A sum of squares for the Ising model in a tilted field on an infinite chain

Each site has a spin ½ with Pauli matrices X, Y, Z, and a string is a product of these. H is the sum of h over all shifts of the site numbers. Enclose the ground-state energy per site, e₀, for
  (a) h = −3Z₁Z₂ − 2X₁ − 2Z₁
  (b) h = −Z₁Z₂ − 2X₁ − Z₁
  (c) h = −2Z₁Z₂ − 2X₁ − Z₁
  (d) h = −3Z₁Z₂ − X₁ − Z₁

Bounds are rounded outwards (lower ones down, upper ones up). Percentages come from the rounded numbers as printed.

(a) Giving each term its own lowest eigenvalue, e₀ ≥ −7. The aim is to write the energy as a constant plus squares A†A, whose means cannot be negative. H is unchanged by shifts. Average the ground state over them, and write ≃ between operators that then have equal means. In A†A, two strings with real coefficients leave a cross term only if they commute, and a relative factor i reverses that. Take
  A₁ = 2 + X₁ + 4Z₁ − 6Z₂ + 3iY₂ − iY₂Z₃
    A₁†A₁ = 67 + 4X₁ + 16Z₁ − 24Z₂ − 12X₁Z₂ − 48Z₁Z₂ − 36X₂ + 12X₂Z₃ − 6Z₃ ≃ 67 − 32X₁ − 14Z₁ − 48Z₁Z₂
Let W = A₁†A₁, and compare it with the energy term by term:
operator | coefficient in W | in 16h
Z₁Z₂ | −48 | −48
X₁ | −32 | −32
Z₁ | −14 | −32
1 | 67 | 0
So 16h ≃ W − 67 − 18Z₁. As ⟨W⟩ ≥ 0 and no string's mean exceeds 1 in size, e₀ ≥ (−67 − 18)/16 = −85/16 = −5.3125.

For an upper bound, take these blocks side by side (unnormalized, with Z = 1 on ↑), repeated every two sites:
  7|↑⟩ + |↓⟩ on site 1, with ⟨X₁⟩ = 7/25, ⟨Z₁⟩ = 24/25
  7|↑⟩ + |↓⟩ on site 2, with ⟨X₂⟩ = 7/25, ⟨Z₂⟩ = 24/25
A term's mean is the product of its parts' means in the blocks. The terms of h and of its shift by 1 give e₀ ≤ [−3·(24/25)·(24/25) − 2·(7/25) − 2·(24/25) − 3·(24/25)·(24/25) − 2·(7/25) − 2·(24/25)]/2 = −5.2448.

Hence −5.3125 ≤ e₀ ≤ −5.2448, a gap of 1.3% of the trial energy's depth below the spectrum's mean (at 0). A ring of 12 sites gives −5.251 (uncertified).

(b) Term by term, e₀ ≥ −4. Average as before. Take
  A₁ = 3 + 2Z₁ − 6Z₂ + 4iY₂
    A₁†A₁ = 65 + 12Z₁ − 36Z₂ − 24Z₁Z₂ − 48X₂ ≃ 65 − 24Z₁ − 24Z₁Z₂ − 48X₁
Let W = A₁†A₁:
operator | in W | in 24h
Z₁Z₂ | −24 | −24
X₁ | −48 | −48
Z₁ | −24 | −24
1 | 65 | 0
So 24h ≃ W − 65. As ⟨W⟩ ≥ 0, e₀ ≥ −65/24 ≥ −2.7084.

For an upper bound, take the state, repeated every two sites:
  6|↑↑⟩ + 2|↑↓⟩ + 2|↓↑⟩ + |↓↓⟩ on sites 1 and 2, with ⟨X₁⟩ = ⟨X₂⟩ = 28/45, ⟨Z₁⟩ = ⟨Z₂⟩ = 7/9, ⟨Z₁Z₂⟩ = 29/45
The terms of h and of its shift by 1 give e₀ ≤ [−29/45 − 2·(28/45) − 7/9 − (7/9)·(7/9) − 2·(28/45) − 7/9]/2 = −1072/405 ≤ −2.6469.

Hence −2.7084 ≤ e₀ ≤ −2.6469, a gap of 2.3% of the trial energy's depth below the spectrum's mean (at 0). A ring of 12 sites gives −2.655.

(c) Term by term, e₀ ≥ −5. Average as before. Take
  A₁ = 3 + 2X₁ + 5Z₁ − 9Z₂ + 6iY₂ − 2iY₂Z₃
    A₁†A₁ = 159 + 12X₁ + 30Z₁ − 54Z₂ − 36X₁Z₂ − 90Z₁Z₂ − 108X₂ + 36X₂Z₃ − 24Z₃ ≃ 159 − 96X₁ − 48Z₁ − 90Z₁Z₂
Let W = A₁†A₁:
operator | in W | in 48h
Z₁Z₂ | −90 | −96
X₁ | −96 | −96
Z₁ | −48 | −48
1 | 159 | 0
So 48h ≃ W − 159 − 6Z₁Z₂. Thus e₀ ≥ (−159 − 6)/48 = −55/16 = −3.4375.

For an upper bound, take these blocks side by side, repeated every two sites:
  5|↑⟩ + |↓⟩ on site 1, with ⟨X₁⟩ = 5/13, ⟨Z₁⟩ = 12/13
  5|↑⟩ + |↓⟩ on site 2, with ⟨X₂⟩ = 5/13, ⟨Z₂⟩ = 12/13
The terms of h and of its shift by 1 give e₀ ≤ [−2·(12/13)·(12/13) − 2·(5/13) − 12/13 − 2·(12/13)·(12/13) − 2·(5/13) − 12/13]/2 = −574/169 ≤ −3.3964.

Hence −3.4375 ≤ e₀ ≤ −3.3964, a gap of 1.2% of the trial energy's depth below the spectrum's mean (at 0). A ring of 12 sites gives −3.405.

(d) Term by term, e₀ ≥ −5. Average as before. Take
  A₁ = X₁ + 6Z₁ − 6Z₂ + 2iY₂ − iY₂Z₃
    A₁†A₁ = 78 − 12X₁Z₂ − 72Z₁Z₂ − 24X₂ + 12X₂Z₃ − 4Z₃ ≃ 78 − 72Z₁Z₂ − 24X₁ − 4Z₁
Let W = A₁†A₁:
operator | in W | in 24h
Z₁Z₂ | −72 | −72
X₁ | −24 | −24
Z₁ | −4 | −24
1 | 78 | 0
So 24h ≃ W − 78 − 20Z₁. Thus e₀ ≥ (−78 − 20)/24 = −49/12 ≥ −4.0834.

For an upper bound, start from the state with Z₁ = X₂ = 1, repeated every two sites. With c = cos θ and s = sin θ, U = exp(iθG/2) has U†PU = cP + i·sPG if P anticommutes with G. Apply U, with all its repeats, in turn for
  G = Y₂, c₁ = 3/5, s₁ = 4/5
  G = Y₂Z₃, c₂ = 15/17, s₂ = 8/17
Only products of the fixed strings have nonzero means in the starting state, so ⟨Z₁Z₂⟩ = ⟨Z₂Z₃⟩ = ⟨Z₂⟩ = s₁c₂ + c₁s₂ = 84/85, ⟨X₁⟩ = 0, ⟨Z₁⟩ = 1, ⟨X₂⟩ = c₁c₂ − s₁s₂ = 13/85. The terms of h and of its shift by 1 give e₀ ≤ [−3·(84/85) − 1 − 3·(84/85) − 13/85 − 84/85]/2 = −343/85 ≤ −4.0352.

Hence −4.0834 ≤ e₀ ≤ −4.0352, a gap of 1.2% of the trial energy's depth below the spectrum's mean (at 0). A ring of 12 sites gives −4.072.